The mixture A₃B in a three-dimensional trap, with Gaussian forces

Three bosons A of mass 1 and one particle B of mass 2 move in ℝ³, each with p²/2m + ½mx² (ħ = ω = 1). A pair at distance r has V = −0.5 exp(−r²/4) for AA and V = −2 exp(−r²/4) for AB. E is the ground-state energy.

Bounds, including those on the pairs' levels, are rounded outwards (lower ones down, upper ones up). The gap and percentages come from the printed numbers.

The total mass is 3 + 2 = 5. Post's identity makes H − 3/2 a sum of pair terms ½wp² + ½kr² + V, with k = mm′/5 and w = (m + m′)²/(5mm′). Bazley's projection certifies their levels.
pair | number | k | w | √(wk) | first order | level ≥
AA | 3 | 1/5 | 4/5 | 0.4000 | 0.6000 − 0.2722 | 0.3124
AB | 3 | 2/5 | 9/10 | 0.6000 | 0.9000 − 1.2404 | −0.4590
So E ≥ 1.5 + 3 × 0.3124 − 3 × 0.4590 = 1.0602.

The internal kinetic energy of A₃ can be reshared, since any normalized mix of pᵢ − P/N, pⱼ − P′/N′ and two species' relative momentum is conjugate to r, with P and P′ their total momenta. A share s from N bosons of total mass M gives like pairs w = 4s/M, and n unlike pairs √w = Σ√(s(N − 1)²/Mn) + √((M + M′)²/5MM′n). A gives 0.5 (was 3/5) to AA and 0.5 (was 2/5) to AB (0.23 s to optimize).
pair | w, rounded down | √(wk) | first order | level ≥
AA | 0.5 × 4/3 ≥ 0.66666 | 0.3651 | 0.5477 − 0.2845 | 0.2473
AB | [√(0.5 × 4/9) + √(5/18)]² ≥ 0.99690 | 0.63147 | 0.9472 − 1.2143 | −0.3855
Now E ≥ 1.5 + 3 × 0.2473 − 3 × 0.3855 = 1.0854.

From above take exp(−½Σar²), with a = 0.25 for AA and 0.62 for AB. A pair has ⟨r²⟩ = (3/2)R and ⟨exp(−r²/4)⟩ = (1 + R/4)^(−3/2), where R is its resistance in a network of conductances a. Modes within A have stiffness 3 × 0.25 + 1 × 0.62 = 1.37. Energies are rounded up.
pair | R | (3/4)a(1/m + 1/m′) | (3/4)kR | ⟨V⟩ | all such pairs
AA | 2/1.37 ≈ 1.45985 | 0.37500 | 0.21898 | −0.31353 | 0.84135
AB | (2/3)/1.37 + 1/1.860 ≈ 1.02425 | 0.69750 | 0.30728 | −1.42073 | −1.24785
With the centre of mass, E ≤ 1.0935.

So 1.0854 ≤ E ≤ 1.0935. The gap 0.0081 is 0.16% of the trial state's Σ|⟨V⟩| = 5.20, and resharing closed 76% of Post's. Gaussians of the unrounded widths overshoot the reshared levels by totals of 0.0019 for AA and 0.0061 for AB, leaving 0.0001 for the trial state's extra kinetic energy and rounding. Without the trap this state has internal energy −1.985 or less, so some of the atoms bind by themselves.

Changing only AB gives:
V for AB | A's share to AB | Post | reshared | upper
2 exp(−r²/4) | 0.11 | 8.301 | 8.466 | 8.569
−exp(−r²/4) | 0.42 | 3.176 | 3.177 | 3.183
−4 exp(−r²/4) | 0.63 | −3.472 | −3.332 | −3.320